Moment hierarchy for the transverse-field Ising ferromagnet on a modulated body-centred cubic lattice, J = (−1, −0.6), h = 4

Spins 1/2 with Pauli matrices X, Y, Z sit on an infinite body-centred cubic lattice with a periodic pattern of couplings. Its 3D cell has four sites (A1, A2, B1, B2), and B1(1,−1,0) is B1 shifted by (1,−1,0) cells. Each cell's 16 bonds form two symmetry classes:
class 1, J₁ = −1: A1–B1, A1–B1(1,−1,0), A1–B2, A1–B2(−1,−1,0), A2–B1(0,0,1), A2–B1(1,−1,1), A2–B2, A2–B2(−1,−1,0) (making separate nets)
class 2, J₂ = −0.6: A1–B1(1,0,0), A1–B1(0,−1,0), A1–B2(−1,0,0), A1–B2(0,−1,0), A2–B1(1,0,1), A2–B1(0,−1,1), A2–B2(−1,0,0), A2–B2(0,−1,0) (making separate nets)
H = Σ J ZᵢZⱼ − h Σ Xᵢ counts each bond once, with h = 4. Bound the ground-state energy per site, e.

Bounds and proved ranges are rounded outwards (lower ends down, upper ends up). Gaps and percentages come from the printed numbers.

Let z₁, z₂ be the means of ⟨ZZ⟩ over each class and x(A), x(B) those of ⟨X⟩ over each letter's sites. Then e = −2z₁ − 1.2 z₂ − 2x(A) − 2x(B). A site's X term anticommutes with its half of its bonds, of norm 3.2 at an A site and 3.2 at a B site. Their squares add, so e ≥ −(1/2)√(4² + 3.2²) − (1/2)√(4² + 3.2²) ≥ −5.1225.

Any state bounds e from above. These repeat a unit along the given cell vectors, perhaps with commuting or disjoint gates on top, so that interval arithmetic can evaluate them on the infinite lattice.
optimized unit | repeated by | e ≤
four unentangled spins | (1,0,0) (0,1,0) (0,0,1) | −4.45 + 10⁻⁶
four spins with 16 commuting gates exp(−iθSᶻSᶻ), one a bond, in local axes | (1,0,0) (0,1,0) (0,0,1) | −4.4689
one 16-site cluster | (2,0,0) (1,−2,0) (0,0,1) | −4.4596
one 16-site cluster joined by four 4-site gates | (2,0,0) (1,−2,0) (0,0,1) | −4.4662

The matrix ⟨P†Q⟩ over any list of operators is positive semidefinite in every state. A ground state averaged over symmetries keeps its energy, so entries can be equated under translations and 16 point operations, and many vanish or coincide by spin symmetries and time reversal. Optimizing over the remaining entries, or moments, is a semidefinite program, whose dual certificate is verified in interval arithmetic. Lists are centred on A1 and B1, with 1 included, and reach is the sum of an operator's sites' distances from the centre, in bonds. For example, with A1, B1, B1(1,0,0), B2 as sites 0 to 3, the matrix's real part includes
P \ Q | Z₀ | Z₁ | Z₂ | Z₃ | iY₀
Z₀ | 1 | z₁ | z₂ | z₁ | x(A)
Z₁ | z₁ | 1 | ⟨Z₁Z₂⟩ | ⟨Z₁Z₃⟩ | 0
Z₂ | z₂ | ⟨Z₁Z₂⟩ | 1 | ⟨Z₂Z₃⟩ | 0
Z₃ | z₁ | ⟨Z₁Z₃⟩ | ⟨Z₂Z₃⟩ | 1 | 0
iY₀ | x(A) | 0 | 0 | 0 | 1

rung | operators added (how many at each centre) | moments | e ≥ | relative gap to −4.4689 | uncertified z₁, z₂, x(A), x(B) | seconds
1 | X, Y, Z to reach 1 (27+27); H's own bond strings to reach 1 (8+8) | 64 | −4.5964 | 2.9% | 0.58, 0.57, 0.69, 0.69 | <0.1
2 | X, Y, Z to reach 2 (105+105); H's own bond strings to reach 3 (64+64) | 517 | −4.5182 | 1.1% | 0.59, 0.58, 0.66, 0.66 | 0.4
3 | other Pauli strings on bonds to reach 1 (64+64) | 1074 | −4.4939 | 0.56% | 0.58, 0.58, 0.66, 0.66 | 2
4 | X, Y, Z to reach 4 (567+567) | 3455 | −4.4817 | 0.29% | 0.59, 0.58, 0.65, 0.65 | 39

Starting from rung 3's −4.4939, each group of operators is either dropped or extended by one shell, and the extensions' gains were used to choose rung 4:
operators | e ≥ if dropped | next reach (how many) | moments | e ≥ if extended
X, Y, Z | −4.5573 | 3 (273+273) | 1991 | −4.4843
H's own bond strings | −4.4941 | 5 (216+216) | 2259 | −4.4938
other Pauli strings on bonds | −4.5182 | not run | – | –
Dropping X, Y, Z costs most, 0.0634 or 254% of that rung's gap. Of the extensions that were run, that of X, Y, Z gains most, 0.0096 or 38% of that rung's gap.

Rung 4 raises the −5.1225 found by hand to −4.4817, with a separate certificate that isn't printed. So −4.4817 ≤ e ≤ −4.4689, which is 0.0189 to 0.0317 below the unentangled state's −4.45. Quantum Monte Carlo on 1024 sites at temperature 1/10 gives an uncertified −4.4706 ± 0.0014. Minimizing and maximizing a mean under rung 3 and e ≤ −4.4689 bounds it too.
symmetry-averaged mean | rung 4, uncertified | best trial state | proved range
z₁ | 0.589 | 0.594 | 0.459 to 0.691
z₂ | 0.581 | 0.587 | 0.444 to 0.687
x(A) | 0.651 | 0.644 | not run
x(B) | 0.651 | 0.644 | 0.550 to 0.761
ZZ on A1–A2 (2 steps) | 0.574 | not run | 0.404 to 0.710
ZZ on A1–A1(1,0,0) (2 steps) | 0.573 | not run | 0.411 to 0.705
ZZ on A1–B1(−1,0,0) (3 steps) | 0.564 | not run | 0.420 to 0.687
ZZ on A1–B1(0,0,1) (3 steps) | 0.564 | not run | not run
ZZ on A1–A1(0,0,1) (4 steps) | 0.563 | not run | not run

At other values of h, rung 3 and a state with commuting gates, its repeating unit and angles chosen afresh for each row, give these bounds, beside the rung's uncertified means:
h | e ≥ | e ≤ | relative gap | z₁ | z₂ | x(A) | x(B) | ZZ on A1–A2
1 | −3.2785 | −3.2781 | 0.012% | 0.98 | 0.98 | 0.16 | 0.16 | 0.98
2 | −3.5170 | −3.5136 | 0.097% | 0.90 | 0.90 | 0.32 | 0.32 | 0.90
3 | −3.9208 | −3.9090 | 0.30% | 0.77 | 0.77 | 0.49 | 0.49 | 0.77
5 | −5.2397 | −5.1999 | 0.77% | 0.35 | 0.33 | 0.83 | 0.83 | 0.31
6 | −6.1411 | −6.1105 | 0.50% | 0.14 | 0.12 | 0.95 | 0.95 | 0.09
8 | −8.0918 | −8.0838 | 0.099% | 0.07 | 0.05 | 0.99 | 0.99 | 0.03